Diffusion coefficient of a lattice gas whose particles have two internal states

Each site of an infinite chain is empty (0) or holds one particle, in state X or Y. Strings of adjacent sites change at these rates:
X0 ⇌ 0X: 1 both ways
X ⇌ Y: 1/4 both ways
XX ⇌ YY: 1 both ways
In equilibrium the sites are independent, and 0, X, Y have probabilities 1/7, 3/7, 3/7. Particles are conserved, so there is no gap: if nothing else is conserved, hydrodynamics predicts that a wave of small wave number k relaxes at the rate Dk². Bound the Green–Kubo coefficient D.

Bounds are rounded outwards (lower ones down, upper ones up). Percentages come from the printed bounds, and the one after “at least” is rounded down.

The density is 6/7, and the particle number's variance per site is χ = 6/49. By the Varadhan–Spohn formula, Dχ is the infimum of ΣPc(d + δG)². The sum is over the forward moves, of probability P, rate c and particle displacement d, and δG is the change in any weighted count G of local patterns. G = 0 gives Dχ ≤ (3/49) = 3/49, so D ≤ 1/2.

Upper bounds. Let N count a pattern, with * for any site. Scaling one count optimally removes b²/A, where b = ΣPc·d·δG and A = ΣPc·δG². For G = N(XY) − N(YX), the flux Pc splits by (d, δG), apart from (0, 0), as (0, −1): 171/4802, (0, 1): 171/4802, (1, 0): 48/2401, (1, 1): 72/2401, (1, 2): 27/2401. The distinct gains from a pattern of up to 3 sites that contains no 0, alone or less its mirror image:
G | b | A | D ≤
N(XY) | 9/343 | 405/2401 | 0.4667
N(XXY) | 27/2401 | 0.1511 | 0.4932
N(XY) − N(YX) | 18/343 | 351/2401 | 0.3462
N(XXY) − N(YXX) | 54/2401 | 0.1080 | 0.4618
Together, N(XY) − N(YX) and N(XYY) − N(YYX) have A = [[351/2401,1431/16807], [1431/16807,25407/235298]] and b = (18/343, 54/2401). The weights −A⁻¹b = (−178/405, 56/405) remove b·A⁻¹b, and give D ≤ 0.3371.

Lower bounds. Take other reversible rates a, of either sign, on the same moves, such that forward minus backward rates in a window equal h(window less its last site) − h(window less its first). Then ΣPa·δG = 0 for every G, and Cauchy–Schwarz gives Dχ ≥ (ΣPad)²/Σ(Pa²/c).
With each rule padded to 2 sites (an odd extra site goes on the right), take a = 1 for X0→0X, 1 for XX→YX, 1 for XY→YY, −1 for XX→YY, and otherwise 0. Then h = [X], where brackets test a pattern. So Dχ ≥ (3/49)²/(12/7), and D ≥ 1/56.
With each rule padded to 3 sites (an odd extra site goes on the right), take a = 2 for X00→0X0, 2 for X0X→0XX, 2 for X0Y→0XY, 1 for 0XX→0YX, 1 for 0XY→0YY, −1 for XX0→XY0, −1 for YX0→YY0, and otherwise 0. Then h = 2[X*] − [XX] − [XY] + [YX] + [YY]. So Dχ ≥ (6/49)²/(228/343), and D ≥ 7/38.

Optimizing over all patterns, or all such rates, within a window:
sites | independent choices of a | D ≥ | D ≤ | seconds
2 | 1 | 0.01785 | 0.3462 | <0.01
3 | 3 | 0.1842 | 0.3335 | 0.01
4 | 10 | 0.2954 | 0.3307 | 0.07
5 | 28 | 0.3180 | 0.3302 | 0.8
6 | 87 | 0.3262 | – | 0.9

So 0.3262 ≤ D ≤ 0.3302, a width of 1.2% of the upper bound. The uncorrelated estimate G = 0 is too high by at least 51%. With the same rates at other densities (a on 5 sites, G on 4):
density | bound from G = 0 | D ≥ | D ≤
2/5 | 0.5000 | 0.3653 | 0.3828
2/3 | 0.5000 | 0.3318 | 0.3478
18/19 | 0.5000 | 0.3132 | 0.3240
54/55 | 0.5000 | 0.3115 | 0.3215